Stacking of close-packed layers, with J₁, J₂, J₃, J₄, K and L

An infinite stack of close-packed layers has each layer in position A, B or C, unlike the one below. Let σᵢ = +1 if the step to layer i is A→B, B→C or C→A, and −1 otherwise. The energy is the sum over i of w = −J₁σᵢ₋₁σᵢ − J₂σᵢ₋₂σᵢ − J₃σᵢ₋₃σᵢ − J₄σᵢ₋₄σᵢ − Kσᵢ₋₃σᵢ₋₂σᵢ₋₁σᵢ − Lσᵢ₋₄σᵢ₋₃σᵢ₋₁σᵢ. Bound the least energy per layer, E₀, over all sequences, for (J₁, J₂, J₃, J₄, K, L) = (−5, −4, −2, −1, −3, −4), (−3, −2, 1, −2, −2, −2) and (2, −2, −1, 1, −2, 2).

Call a layer h if its two neighbours have the same position, and c otherwise. Then σ changes sign exactly at the h layers, so the letters fix every term. A sequence is a walk v → v′ on 8 states, the last three symbols, and w(x) is the cost of appending x. For any function u, u(v′) − u(v) telescopes, so E₀ ≥ min [w + u(v′) − u(v)] over all steps. Any cycle's mean cost is an upper bound, and the best u reaches the minimum mean cycle.

For (−5, −4, −2, −1, −3, −4), no step is cheaper than appending h to ccc, so E₀ ≥ −5 − 4 − 2 − 1 − 3 − 4 = −19.

v | w(c) | w(h)
ccc | 19 | −19
cch | 5 | −5
chc | 7 | −7
chh | 5 | −5
hcc | 9 | −9
hch | −1 | 1
hhc | 1 | −1
hhh | −5 | 5

Write the state as abd, with c = +1 and h = −1. A linear program finds the best polynomial u of each degree.
Karp's algorithm finds the cycle (cchhh) = 10H, which gives E₀ ≤ −23/5. Gaps are relative to the full range of the energy per layer, from the minimum to the maximum mean cycle, 118/5.
Degree 1, 3 coefficients: u = −7d/2 gives E₀ ≥ −12, a gap of 31%.
Degree 2, 6 coefficients: u = (−9a − 13b − 14d − 11ab − 12bd)/4 gives E₀ ≥ −6, a gap of 5.9%.
Degree 3, 7 coefficients: u = (−19a − 22b − 28d − 24ad − 13bd − 7abd)/10 gives E₀ ≥ −23/5. Then no excess Δ = w + u(v′) − u(v) + 23/5 is negative:

v | u | Δ(c) | Δ(h)
ccc | −113/10 | 118/5 | 0
cch | 31/10 | 18/5 | 0
chc | −29/10 | 66/5 | 6/5
chh | 7/2 | 52/5 | 0
hcc | −13/10 | 18/5 | 0
hch | 7/10 | 0 | 42/5
hhc | 43/10 | 0 | 0
hhh | 39/10 | 0 | 48/5

Δ vanishes along hhh → hhc → hcc → cch → chh → hhh, which repeats (cchhh), the polytype 10H with layers ABCACACBAB, so E₀ = (J₁ − J₂ + J₃ − J₄ + 3K + 3L)/5 = −23/5. No other cycle ties. A cheapest fault, …(cchhh) ccchhh (cchhh)…, pays 18/5 on hcc → ccc. Now vary J₄ alone. As E₀ is concave, certificates at the crossings and limits (not shown) prove the whole table.

a ground state | E₀ | range
(chhh) = 8H | (2J₄ − 3)/2 | J₄ ≤ −13/4
(ccchhh) = 12H | (J₄ − 11)/3 | −13/4 ≤ J₄ ≤ −17/8
(cchhh) = 10H | (−24 − J₄)/5 | −17/8 ≤ J₄ ≤ −1/4
(ch) = 4H | −5 − J₄ | J₄ ≥ −1/4

For (−3, −2, 1, −2, −2, −2), no step is cheaper than appending h to ccc, so E₀ ≥ −3 − 2 + 1 − 2 − 2 − 2 = −10.

v | w(c) | w(h)
ccc | 10 | −10
cch | 4 | −4
chc | 4 | −4
chh | 2 | −2
hcc | 2 | −2
hch | 4 | −4
hhc | 4 | −4
hhh | −6 | 6

Karp's algorithm finds the cycle (chhh) = 8H, which gives E₀ ≤ −4. Gaps are relative to the full range, 14.
Degree 1, 3 coefficients: u = −d gives E₀ ≥ −8, a gap of 29%.
Degree 2, 6 coefficients: u = (−2a − 2d − ab − 3ad − bd)/2 gives E₀ ≥ −4. Then no excess Δ = w + u(v′) − u(v) + 4 is negative:

v | u | Δ(c) | Δ(h)
ccc | −9/2 | 14 | 0
cch | 3/2 | 4 | 0
chc | −5/2 | 12 | 4
chh | 3/2 | 6 | 0
hcc | 3/2 | 0 | 2
hch | 3/2 | 4 | 0
hhc | 3/2 | 8 | 0
hhh | −1/2 | 0 | 10

Δ vanishes along hhh → hhc → hch → chh → hhh, which repeats (chhh), the polytype 8H with layers ABCBCBAB, so E₀ = (J₁ − J₃ + 2J₄)/2 = −4. No other cycle ties. A cheapest fault, …(chhh) chhchhh (chhh)…, pays 6 on chh → hhc. Now vary J₃ alone.

a ground state | E₀ | range
(cch) = 6H | 1 + J₃ | J₃ ≤ −4
(cchhh) = 10H | (J₃ − 11)/5 | −4 ≤ J₃ ≤ −7/3
(ccchhh) = 12H | −8/3 | −7/3 ≤ J₃ ≤ −5/3
(chhh) = 8H | (−7 − J₃)/2 | −5/3 ≤ J₃ ≤ 5
(chh) = 9R | −1 − J₃ | J₃ ≥ 5

For (2, −2, −1, 1, −2, 2), no step is cheaper than appending c to chh, so E₀ ≥ −2 − 2 + 1 − 1 − 2 − 2 = −8.

v | w(c) | w(h)
ccc | 0 | 0
cch | −4 | 4
chc | −4 | 4
chh | −8 | 8
hcc | 6 | −6
hch | −2 | 2
hhc | −2 | 2
hhh | −2 | 2

Karp's algorithm finds the cycle (cch) = 6H, which gives E₀ ≤ −14/3. Gaps are relative to the full range, 43/6.
Degree 1, 3 coefficients: u = −a/2 gives E₀ ≥ −7, a gap of 33%.
Degree 2, 6 coefficients: u = (2a + 5d + 7ab)/6 gives E₀ ≥ −14/3. Then no excess Δ = w + u(v′) − u(v) + 14/3 is negative:

v | u | Δ(c) | Δ(h)
ccc | 7/3 | 14/3 | 3
cch | 2/3 | 0 | 19/3
chc | 0 | 0 | 19/3
chh | −5/3 | 0 | 43/3
hcc | −2/3 | 41/3 | 0
hch | −7/3 | 5 | 22/3
hhc | 5/3 | 1/3 | 8/3
hhh | 0 | 13/3 | 20/3

Δ vanishes along cch → chc → hcc → cch, which repeats (cch), the polytype 6H with layers ABCACB, so E₀ = (J₂ + 3J₃ + J₄ + K − J₁ − 3L)/3 = −14/3. No other cycle ties. A cheapest fault, …(cch) hcch (cch)…, pays 19/3 on cch → chh and 1/3 on hhc → hcc, or 20/3 in all. Now vary J₄ alone.

a ground state | E₀ | range
(ccch) = 8H | (2J₄ − 3)/2 | J₄ ≤ −21/4
(cch) = 6H | (J₄ − 15)/3 | −21/4 ≤ J₄ ≤ 9/4
(cchh) = 12R | −2 − J₄ | J₄ ≥ 9/4